Two electrons on a 4-sphere, between two solvable couplings

Two electrons on the surface of a 4-sphere in ℝ⁵ have H = −½(∇₁² + ∇₂²) + V, with V = 25/r along the chord r, for unit radius. For a radius of 25 bohr the energy is E/625 hartree. E is the lowest level of symmetry ³D°, whose states are functions of r times (x₁y₂ − x₂y₁)(z₁ + z₂) + (x₁z₂ − x₂z₁)(y₁ + y₂).

Bounds are rounded outwards (lower ones down, upper ones up), and λ's fraction of the way between the solvable couplings is rounded down. Relative errors come from the printed numbers.

Write the state as f(r) times the free state with orbital momenta 1 and 2. On f, H = 7 + K + V, and means ⟨…⟩ have the weight r⁵(4 − r²)³ on [0, 2]. Here Krᵏ = ¼k(k + 12) rᵏ − k(k + 4) rᵏ⁻². With V = λ/r and ε = E − 7, f = Σcₖrᵏ needs k(k + 4)cₖ = λcₖ₋₁ + [¼(k − 2)(k + 10) − ε]cₖ₋₂, with c₀ = 1.

To end at degree 4 the series needs ε = 16, and then c₁ = (1/5)λ, c₂ = −4/3 + (1/60)λ², c₃ = −(233/1260)λ + (1/1260)λ³, c₄ = 3/8 − (211/20160)λ² + (1/40320)λ⁴ and c₅ = (6317/226800)λ − (41/129600)λ³ + (1/1814400)λ⁵. The largest zero of c₅, λ² = 287 + √31833, λ ≈ 21.57355, gives the nodeless ground state f ≈ 1 + 4.315r + 6.424r² + 3.979r³ + 0.8762r⁴.

To end at degree 5 the series needs ε = 85/4, and then c₁ = (1/5)λ, c₂ = −85/48 + (1/60)λ², c₃ = −(1289/5040)λ + (1/1260)λ³, c₄ = 1615/2048 − (1243/80640)λ² + (1/40320)λ⁴, c₅ = (431729/5806080)λ − (269/518400)λ³ + (1/1814400)λ⁵ and c₆ = −2261/32768 + (901583/348364800)λ² − (673/62208000)λ⁴ + (1/108864000)λ⁶. The largest zero of c₆, λ ≈ 29.33361, gives likewise f ≈ 1 + 5.867r + 12.57r² + 12.53r³ + 5.888r⁴ + 1.054r⁵.

ε(λ) is concave, being a minimum of linear functions, and λ = 25 lies at least 0.44154 of the way from 21.57355 to 29.33361, so ε ≥ 16 + 0.44154 × 21/4 ≥ 18.318. The two exact states, used as trial states, give the tangents 16 + 3.42645 × 0.687439 ≤ 18.356 and 85/4 − 4.33361 × 0.666796 ≤ 18.361, whose slopes are their means of 1/r.

At λ = 25 itself, take ε = 18.26, the best from a scan, and stop at degree 5, working with exact coefficients and rounding only for display:
f ≈ 1 + 5r + 8.895r² + 7.0155r³ + 2.3509r⁴ + 0.21321r⁵
(K + V − 18.26)f ≈ 0.01712r⁴ + 0.6375r⁵.
Both are positive, so Barta gives ε ≥ 18.26.
With 18.82 and degree 4:
f ≈ 1 + 5r + 8.8483r² + 6.8266r³ + 2.0649r⁴
(K + V − 18.82)f ≈ −0.05431r³ − 5.823r⁴.
Their signs differ everywhere, so the mean energy is lower and ε ≤ 18.82.

⟨Krᵏ⟩ = 0 and ⟨r⟩ = 1280/1001 give ⟨r²⟩ = 12/7, ⟨r³⟩ = 1024/429, ⟨r⁴⟩ = 24/7, ⟨r⁵⟩ = 12288/2431, ⟨r⁶⟩ = 160/21, ⟨r⁷⟩ = 49152/4199 and ⟨r⁸⟩ = 128/7, and so on. So Barta's unrounded f has ⟨f²⟩ ≈ 2940.0, mean 18.26 + 0.07800171 and variance 0.0005666. The series ends at degree 6 with one change of sign at λ ≈ 24.38, where the second level is therefore at least 27, and it rises with λ, so Temple subtracts 0.0005666/(27 − 18.33800171).

Against the estimate ε ≈ 18.33793969 from 14 powers:
method | ε | relative error
chord | ≥ 18.318 | 0.11%
series of degree 5 | ≥ 18.26 | 0.43%
Temple | ≥ 18.3379362 | 1.9×10⁻⁵%
better tangent | ≤ 18.356 | 0.098%
series of degree 4 | ≤ 18.82 | 2.6%
mean of Barta's f | ≤ 18.338002 | 0.00034%
Hence 25.3379362 ≤ E ≤ 25.338002.